The monomer–dimer gas on a two-dimensional net with coordination 4 and 5

The infinite net has sites A, B, C and D in each cell (r₁,r₂). The bonds are A–B, A–C, A–C(0,−1), A–D, A–D(0,−1), B–C(1,0), B–C(1,−1), B–D, B–D(0,−1) and their translates, where a bare letter means cell 0. Dimers cover bonds, no two sharing a site, with activity z = 1. Bound the pressure p = lim (ln Z)/N per site.

Bounds are rounded outwards (lower ones down, upper ones up). Gaps and percentages come from the printed numbers.

By Heilmann–Lieb the matching polynomial's roots are real, with squares x ≤ 4(5 − 1) = 16. So p is the mean of g(x) = ½ ln(1 + x), whose derivatives alternate in sign. By Godsil, ⟨xᵏ⟩ counts closed walks of length 2k on the tree of self-avoiding paths.

From A or B, the paths of 1, 2, … steps number 5, 16, 56, 176, 568, and the closed walks of 2, 4, … steps 5, 5² + 4 + 4×3 = 41, 5³ + 2×5×16 + 4² + 4×3² + 56 = 393, then 4069 and 44117.
From C, the paths of 1, 2, … steps number 4, 16, 52, 168, 532, and the closed walks of 2, 4, … steps 4, 4² + 4×4 = 32, 4³ + 2×4×16 + 4×4² + 52 = 308, then 3220 and 35252.
From D, the paths of 1, 2, … steps number 4, 16, 48, 164, 524, and the closed walks of 2, 4, … steps 4, 4² + 4×4 = 32, 4³ + 2×4×16 + 4×4² + 48 = 304, then 3124 and 33632.
With two rings of 3 bonds per cell, the mean first departs from that on the tree of all non-reversing paths at k = 3: 705/2 − 6×2/4 = 699/2.

For k = 0, 1, …, the moments mₖ = ⟨xᵏ⟩ begin 1, 9/2, 73/2, 699/2, 7241/2, 78559/2, 878707/2, 10043763/2. The means of (16 − x)xᵏ begin 23/2, 71/2, 469/2, 3943/2, 37297/2, 378237/2.

A Gauss, Radau or Lobatto rule replaces the spectrum by a few weighted nodes with the same moments up to order K, fixing none, one or both ends of x's range as nodes. The others are the roots of a polynomial that is orthogonal under the weight which vanishes at those ends. The rule integrates a Hermite interpolant of g, whose remainder has one sign, so rules with a node at 0 give lower bounds and the others upper bounds.
K = 1: Lobatto gives (23/32) g(0) + (9/32) g(16), so p ≥ 0.398.
   Gauss gives g(9/2), so p ≤ 0.853.
K = 2: Radau gives (65/146) g(0) + (81/146) g(73/9), so p ≥ 0.612.
   Radau gives (529/594) g(71/23) + (65/594) g(16) ≈ 0.627 + 0.155, so p ≤ 0.782.
K = 3: Lobatto gives 0.38286 g(0) + 0.57207 g(469/71) + 0.045071 g(16) ≈ 0 + 0.580 + 0.064, so p ≥ 0.644.
   Gauss, from the roots of 5x² − 57x + 74, gives 0.6427 g((57 − √1769)/10) + 0.3573 g((57 + √1769)/10) ≈ 0.294 + 0.427, so p ≤ 0.721.
K = 4: Radau, from the roots of 481x² − 7071x + 19996, gives 0.2867 g(0) + 0.4619 g(3.821) + 0.2514 g(10.88) ≈ 0 + 0.363 + 0.311, so p ≥ 0.674.
   Radau, from the roots of 2873x² − 28695x + 29996, gives 0.58255 g(1.186) + 0.39874 g(8.802) + 0.018713 g(16) ≈ 0.228 + 0.455 + 0.027, so p ≤ 0.710.
K = 5: Lobatto, from the roots of 14998x² − 199705x + 486261, gives 0.2596 g(0) + 0.4391 g(3.208) + 0.2935 g(10.11) + 0.007781 g(16) ≈ 0 + 0.315 + 0.353 + 0.011, so p ≥ 0.679.
   Gauss, from the roots of 5733x³ − 103298x² + 455151x − 281486, gives 0.4662 g(0.7365) + 0.34753 g(5.8123) + 0.18630 g(11.469) ≈ 0.12864 + 0.33341 + 0.23504, so p ≤ 0.698.
K = 6: Radau, from the roots of 281486x³ − 5979207x² + 35686223x − 51540968, gives 0.20983 g(0) + 0.37072 g(2.1255) + 0.27481 g(7.2757) + 0.14464 g(11.840) ≈ 0 + 0.2112 + 0.2904 + 0.1846, so p ≥ 0.6862.
   Radau, from the roots of 4039010x³ − 67355857x² + 266532825x − 141728264, gives 0.43305 g(0.62751) + 0.3414 g(5.114) + 0.22239 g(10.935) + 0.003159 g(16) ≈ 0.1055 + 0.3091 + 0.2757 + 0.0045, so p ≤ 0.6948.

Gaps are relative to the last row's midpoint, p ≈ 0.690, and some odd K are skipped.
K | p ≥ | p ≤ | gap/p
6 | 0.6862 | 0.6948 | 1.2%
7 | 0.6874 | 0.6918 | 0.64%
8 | 0.6889 | 0.6912 | 0.33%
10 | 0.68964 | 0.69026 | 0.090%
12 | 0.68983 | 0.69002 | 0.028%
14 | 0.689892 | 0.689943 | 0.0074%
These rules and 14 exact moments took 3 s. The Mayer series begins 9/4 − 73/8 + 233/4 − 7241/16 ≈ −401.2, with growing terms. Over a range of z, K = 8 gives:
z | p ≥ | p ≤
1/4 | 0.321007 | 0.321029
1/2 | 0.48554 | 0.48585
1 | 0.6889 | 0.6912
2 | 0.9240 | 0.9335
4 | 1.181 | 1.209
10 | 1.543 | 1.612

The covered share of the sites is ρ = ⟨zx/(1 + zx)⟩. Its derivatives in x alternate too, and the rules without the top node are Padé approximants. These are the first few.
ρ ≤ 9z/(2 + 9z) ≤ 0.8182
ρ ≥ 81z/(18 + 146z) ≥ 0.4939
ρ ≤ (45z + 148z²)/(10 + 114z + 148z²) ≤ 0.7096
ρ ≥ (4329z + 28526z²)/(962 + 14142z + 39992z²) ≥ 0.5963
ρ ≤ (51597z + 511173z² + 562972z³)/(11466 + 206596z + 910302z² + 562972z³) ≤ 0.6656
K = 14 gives 0.64150 ≤ ρ ≤ 0.64192. The Bethe approximation, which ignores rings, gives p ≈ 0.69073, and that lies 0.11% of p above the upper bound.